Torsional levels of 3-bromophenol

Let φ be the C(on the substituted side)–C–O–H dihedral angle of 3-bromophenol (SMILES Oc1cccc(Br)c1). In cm⁻¹, on 2π-periodic functions,

H = −F d²/dφ² + V, F = 21, V = 650 − 21 cos φ − 654 cos 2φ + 25 cos 4φ.

V was fitted to MP2/def2-TZVP energies along a relaxed scan (rms error under 0.5 cm⁻¹ before rounding), and F to the inverse reduced moment of inertia; the rounded numbers define H. Let E₀ < E₁ < … be the levels whose states are even in φ. Bound the ground level E₀ and the spacings above it, and find what they prove about the shape of 3-bromophenol. All claims are about this model, not about experiment.

Bounds, including derived ones, the tabulated min U and any figure marked "at least", are rounded outwards (lower ones down, upper ones up). Percentages come from the printed numbers.

Between 0° and 180°, V peaks at 90° (1329.1). The well at 0° has V = 0.00 and V″ = 2237.0, so its harmonic quantum is √(2·21·2237.0) = 306.52 and its harmonic ground level 153.26. The well at 180° has V = 42.00 and V″ = 2195.0, so its harmonic quantum is √(2·21·2195.0) = 303.63 and its harmonic ground level 193.82.

For any S(φ), Barta's inequality with exp S gives E₀ ≥ min U, where U = V − 21(S″ + S′²). A cosine series S makes U a polynomial in cos φ, whose minimum is checked by Sturm's theorem.

S = cos φ gives U ≈ 640 − 644 cos 2φ + 25 cos 4φ, with the minima 21 at 0° and 21 at 180°.

S = 1.1 cos φ + 1.45 cos 2φ gives a U with the minima 140.43 at 15° and 140.70 at 180°.

S = 3.735 cos φ + 1.5354 cos 2φ − 0.3039 cos 3φ gives a U with the minima 149.971 at 0°, 149.983 at 26° and 149.976 at 180°.

cosines in S | best min U found | distance to the upper bound 150.386155, relative to the zero-point energy 150 | time
1 | 21.0 | 86% | 70 ms
2 | 140.4 | 6.7% | 100 ms
3 | 149.97 | 0.28% | 200 ms
4 | 150.355 | 0.021% | 200 ms
6 | 150.3821 | 0.0027% | 500 ms
8 | 150.38601 | 9.7×10⁻⁵% | 500 ms

Excited levels need another argument. Keep cos mφ for m ≤ M. Within the omitted waves H ≥ 21m², and only the first 4 of them couple back, so a finite matrix bounds every level from below. That floor passes E₁ only from m ≈ √(190.9/21) = 3.0. The upper ends are Ritz values, and the results after this table use M = 16. Rows that would repeat the one above are left out.

M | E₀ | E₁ | time
4 | [122, 163] | [172, 206] | 5 ms
8 | [150.379, 150.404] | [190.898, 190.921] | 8 ms
12 | [150.386154, 150.386155] | [190.905268, 190.905269] | 10 ms

In this table Barta's bound with 4 cosines is passed at M = 8. The lowest harmonic level, 153.26, is too high by at least 2.8.

With E₁ in [190.905268, 190.905269], the spacing E₁ − E₀ is 40.519 to 40.520. The same truncation works in the other sector, where the bounds are subtracted before rounding. Among sin mφ, the lowest level is 293.87 to 293.88 above E₀. E₀ is about 1178.7 below the lowest peak, at 90°.

Which levels belong to the well at 180°? A Ritz vector's residual, over the certified distance to the neighbouring levels, bounds the error in any probability (Davis–Kahan), here by 3×10⁻⁶. The weights from 90° to 180°, with its symmetric images, are:

level | energy | weight
E₀ | [150.386154, 150.386155] | ≤ 0.001
E₁ | [190.905268, 190.905269] | ≥ 0.999

So E₁ is the first of these levels to lie mostly in that range, and it is below the well's rim, 1329.1. That conformer of 3-bromophenol is 40.519 to 40.520 cm⁻¹ above the ground level. Against the well at 0°, the minima alone would say 42.00, and the harmonic levels 40.56.

Gaps and ratios use the printed bounds unless stated. Intermediate decimals and uncertified values are each rounded from full precision, but the harmonic levels and the differences between wells use the printed ones.